Blume–Capel model on the hyperkagome lattice, with J₁, J₂, h and D

The infinite hyperkagome lattice has sites (1,−1,−1), (2,0,−1), (−1,1,−1), (1,0,0), (0,1,0), (−1,2,0), (−1,−1,1), (0,0,1), (2,2,1), (0,−1,2), (2,1,2), (1,2,2), repeated with periods (4,0,0), (0,4,0) and (0,0,4), with metric R² = x² + y² + z². Each site has a spin S = 0 or ±1, and H = Σ J SᵢSⱼ + Σ D Sᵢ² − Σ h Sᵢ, counting each pair once, with couplings labelled by symmetry class.

class | R² | example | pairs per site
1 | 2 | (1,0,0) to (0,1,0) | 2
2 | 6 | (2,0,−1) to (0,1,0) | 2

Bound the ground-state energy per site, E₀, for (J₁, J₂, h, D) = (−3, 1, 4, 3), (10, −3, 35, 13), (6, −1, 2, −1) and (6, 4, 4, 7).

With spatial averages M = ⟨S⟩, Q = ⟨S²⟩ and C = ⟨SᵢSⱼ⟩, the energy per site is E = 2J₁C₁ + 2J₂C₂ − hM + DQ. An inequality that holds in every state of a small cluster can be averaged over all the cluster's symmetry images. That makes it a linear constraint on these moments in any configuration, periodic or not. Below, a, b, c, … are the values on a cluster's sites, in order, and brackets give the classes of their pairs. Each step adds a constraint that the last optimum violates, and minimizes E again. The steps were picked from a wider search, with the final certificate known.

For (−3, 1, 4, 3), E = −4M + 3Q − 6C₁ + 2C₂. Term by term, E ≥ −12 at the moments (M, Q, C₁, C₂) = (1, 0, 1, −1).
On the site a (1,0,0), the integer N = a has ⟨N⟩ = M and ⟨N²⟩ = Q, so N(N−1) ≥ 0 gives L₁ = −M + Q ≥ 0. It was −1 at the last optimum; now linear programming gives E ≥ −9 at (1, 1, 1, −1).
On (2,0,−1), (0,1,0) [in class 2], (a+b)(a+b−1) ≥ 0 gives L₂ = −M + Q + C₂ ≥ 0. It was −1; now E ≥ −7 at (1, 1, 1, 0).
On the sites of L₂, (a+b−1)(a+b−2) ≥ 0 gives L₃ = 1 − 3M + Q + C₂ ≥ 0. It was −1; now E ≥ −13/2 at (1/2, 1/2, 1, 0).
On (1,0,0), (0,1,0) [in class 1], (b−a)(b−a−1) ≥ 0 gives L₄ = Q − C₁ ≥ 0. It was −1/2; now E ≥ −6 at (1/2, 1, 1, −1/2).
On the sites of L₂, −a − b + ab ≥ −1 in all 3² states, so L₅ = 1 − 2M + C₂ ≥ 0. It was −1/2; now E ≥ −5 at (1, 1, 1, 1).
The certificate is E + 5 = 3L₄ + 2L₅ + 3(1 − C₁), in which no term is negative. From above, a search of periodic cells suggests S = +1 everywhere. Per cell SᵢSⱼ sums to 24 over 24 and 24 over 24 pairs, which matches the optimum, so E₀ = −5.
Relative to the ordering energy (a uniformly random configuration’s energy minus this one’s), 2 + 5 = 7, the gap went 100%, 57%, 29%, 21%, 14%, 0, and dropping one constraint reopens it to 21% (L₄) or 14% (L₅). For general couplings the multipliers are h − 4J₂ on L₁, 4J₂ − h + D on L₄, 2J₂ on L₅ and h − 2J₁ − 4J₂ − D on (1 − C₁). Varying h alone, the proof holds for 4 ≤ h ≤ 7.

For (10, −3, 35, 13), E = −35M + 13Q + 20C₁ − 6C₂. With L₁ to L₅, E ≥ −48 at (1, 1, −1, 1).
On the sites of L₄, (a+b−1)(a+b−2) ≥ 0 gives L₆ = 1 − 3M + Q + C₁ ≥ 0. It was −2; now E ≥ −26 at (0, 0, −1, 1).
On the sites of L₄, (a+b)(a+b−1) ≥ 0 gives L₇ = −M + Q + C₁ ≥ 0. It was −1; now E ≥ −41/2 at (1/2, 1, −1/2, 1).
On the sites of L₄, −a − b + ab ≥ −1 in all 3² states, so L₈ = 1 − 2M + C₁ ≥ 0. It was −1/2; now E ≥ −17 at (1/2, 1/2, 0, 1).
On the sites of L₂, (a−b)(a−b−1) ≥ 0 gives L₉ = Q − C₂ ≥ 0. It was −1/2; now E ≥ −14 at (1/2, 1/2, 0, 1/2).
On the equilateral triangle a (1,0,0), b (0,1,0), c (0,0,1) [all pairs in class 1], (a+b+c−1)(a+b+c−2) ≥ 0 gives L₁₀ = 2 − 9M + 3Q + 6C₁ ≥ 0. It was −1; now E ≥ −12 at (2/3, 2/3, 1/3, 2/3).
The certificate is E + 12 = L₁ + 8L₈ + 6L₉ + 2L₁₀. Take S = 0 where 2x + y ≡ 2, 3 mod 4; otherwise S = +1 (12-site cell). Per cell SᵢSⱼ sums to 8 over 24 and 16 over 24 pairs, which matches the optimum, so E₀ = −12.
Relative to the ordering energy, 26/3 + 12 = 62/3, the gap went 174%, 68%, 41%, 24%, 9.7%, 0, and dropping one constraint reopens it to 7.5% (L₈), 9.7% (L₉) or 9.7% (L₁₀). Dropping just L₁ costs nothing. As C₂ = 2/3 + (1/2)L₁ − L₈ − L₉ + (1/6)L₁₀, any configuration within ε of E₀ has 2/3 − (1/6)ε ≤ C₂ ≤ 2/3 + (1/2)ε.

For (6, −1, 2, −1), E = −2M − Q + 12C₁ − 2C₂. With L₁ to L₁₀, E ≥ −133/9 at (−1/9, 1, −1, 1).
On the sites of L₁₀, (a+b+c)(a+b+c+1) ≥ 0 gives L₁₁ = M + Q + 2C₁ ≥ 0. It was −10/9; now E ≥ −31/3 at (1/6, 1, −7/12, 1).
On the sites of L₁₀, (a+b+c)(a+b+c−1) ≥ 0 gives L₁₂ = −M + Q + 2C₁ ≥ 0. It was −1/3; now E ≥ −9 at (0, 1, −1/2, 1).
On the sites of L₁₀, ab + ac + bc ≥ −1 in all 3³ states, so L₁₃ = 1 + 3C₁ ≥ 0. It was −1/2; now E ≥ −23/3 at (1/3, 1, −1/3, 1).
The certificate is E + 23/3 = L₈ + (11/3)L₁₃ + (1 − Q) + 2(1 − C₂). Take S = −1 where 2x + z ≡ 0, 3 mod 4; otherwise S = +1 (12-site cell). Per cell SᵢSⱼ sums to −8 over 24 and 24 over 24 pairs, which matches the optimum, so E₀ = −23/3.
Relative to the ordering energy, −2/3 + 23/3 = 7, the gap went 102%, 38%, 19%, 0, and dropping one constraint reopens it to 19% (L₁₃). Dropping just L₈ costs nothing. For general couplings the multipliers are h/2 on L₈, (4J₁ − h)/6 on L₁₃, −D on (1 − Q) and −2J₂ on (1 − C₂). Varying h alone, the proof holds for 0 ≤ h ≤ 24. Above 24 the structure is beaten by S = +1 everywhere, with moments (1, 1, 1, 1).

For (6, 4, 4, 7), E = −4M + 7Q + 12C₁ + 8C₂. With L₁ to L₁₃, E ≥ −11/2 at (−1/6, 5/6, −1/3, −1).
On the sites of L₂, (a+b)(a+b+1) ≥ 0 gives L₁₄ = M + Q + C₂ ≥ 0. It was −1/3; now E ≥ −5 at (0, 1, −1/3, −1).
On (2,0,−1), (1,0,0), (0,1,0) [ab, bc in class 1; ac in 2], a² + c² + ab + 2ac + bc ≥ 0 in all 3³ states, so L₁₅ = Q + C₁ + C₂ ≥ 0. It was −1/3; now E ≥ −28/9 at (2/9, 8/9, −1/3, −5/9).
On a (1,−1,−1), b (−1,1,−1), c (1,0,0), d (0,1,0), e (−1,2,0), f (0,0,1), g (−2,2,1), add these lines, whose means follow the arrows:
  −2(a + d + g) − 3(b + c + e + f) → −18M
  3(b² + c² + e² + f²) + 2(a² + d² + g²) → 18Q
  5(ac + eg) + 4(bd + be + cd + cf + de + df) → 34C₁
  5(af + bc + bg + ef) → 20C₂
Over 3⁷ states the least sum is −6, so L₁₆ = 3 − 9M + 9Q + 17C₁ + 10C₂ ≥ 0. It was −20/9; now E ≥ −59/27 at (−1/27, 1, −1/3, −2/3).
On the sites of L₁₅, ab + ac + bc ≥ −1 in all 3³ states, so L₁₇ = 1 + 2C₁ + C₂ ≥ 0. It was −1/3; now E ≥ −2 at (0, 2/3, −1/3, −1/3).
The certificate is E + 2 = (1/7)L₁₂ + 3L₁₅ + (3/7)L₁₆ + (5/7)L₁₇. Take S = 0 at (1,2,−10), (3,1,−5), (2,1,−2), (1,3,−1), (−5,−2,0), (0,1,0), (1,8,0), (−1,3,1), (3,11,1), (0,−1,2), (−6,1,2), (1,0,4); S = −1 at (2,0,−9), (1,3,−9), (2,0,−5), (1,3,−5), (0,3,−2), (2,0,−1), (3,1,−1), (3,6,0), (3,10,0), (1,12,0), (−2,−2,1), (0,0,1), (3,3,1), (0,4,1), (3,7,1), (2,10,1), (1,−6,2), (1,−2,2), (−2,1,2), (2,1,2), (0,3,2), (3,1,3), (0,1,4), (−2,−2,5), (0,0,5), (1,0,8), (0,1,8); otherwise S = +1, with periods (4,0,4), (0,4,4), (8,8,−8) (72-site cell). Per cell SᵢSⱼ sums to −24 over 144 and −90 over 144 pairs, and the moments are (1/12, 5/6, −1/6, −5/8), so −2 ≤ E₀ ≤ −3/2. The gap, (1/7)·(5/12) + 3·(1/24) + (3/7)·(2/3) + (5/7)·(1/24) = 1/2, comes from L₁₂ = 5/12, L₁₅ = 1/24, L₁₆ = 2/3 and L₁₇ = 1/24. The search did not close it.
Relative to the ordering energy, 14/3 + 3/2 = 37/6, the gap went 65%, 57%, 26%, 11%, 8.1%, and dropping one constraint widens it to 15% (L₁₅), 20% (L₁₆) or 11% (L₁₇). Dropping just L₁₂ costs nothing. The simpler choice of S = 0 at (2,1,−6), (3,−6,0), (2,−2,1), (0,0,1), (0,−5,2), (2,1,2), (1,−1,3), (0,1,4), (2,0,7), (0,0,9); S = −1 at (2,0,−5), (3,1,−5), (2,1,−2), (0,3,−2), (3,−2,0), (1,0,0), (0,1,0), (3,−5,1), (2,2,1), (0,4,1), (3,7,1), (1,−2,2), (1,2,2), (1,−5,3), (1,0,4), (3,1,7); otherwise S = +1, with periods (4,0,0), (0,4,4), (0,8,−8) (48-site cell) has moments (1/8, 19/24, −1/6, −13/24), so the certificate's nonzero terms are L₁₂ = 1/3, L₁₅ = 1/12, L₁₆ = 3/4 and L₁₇ = 1/8, and it lies (1/7)·(1/3) + 3·(1/12) + (3/7)·(3/4) + (5/7)·(1/8) = 17/24 above the lower bound.

The searches whose results were kept took 0.8 s.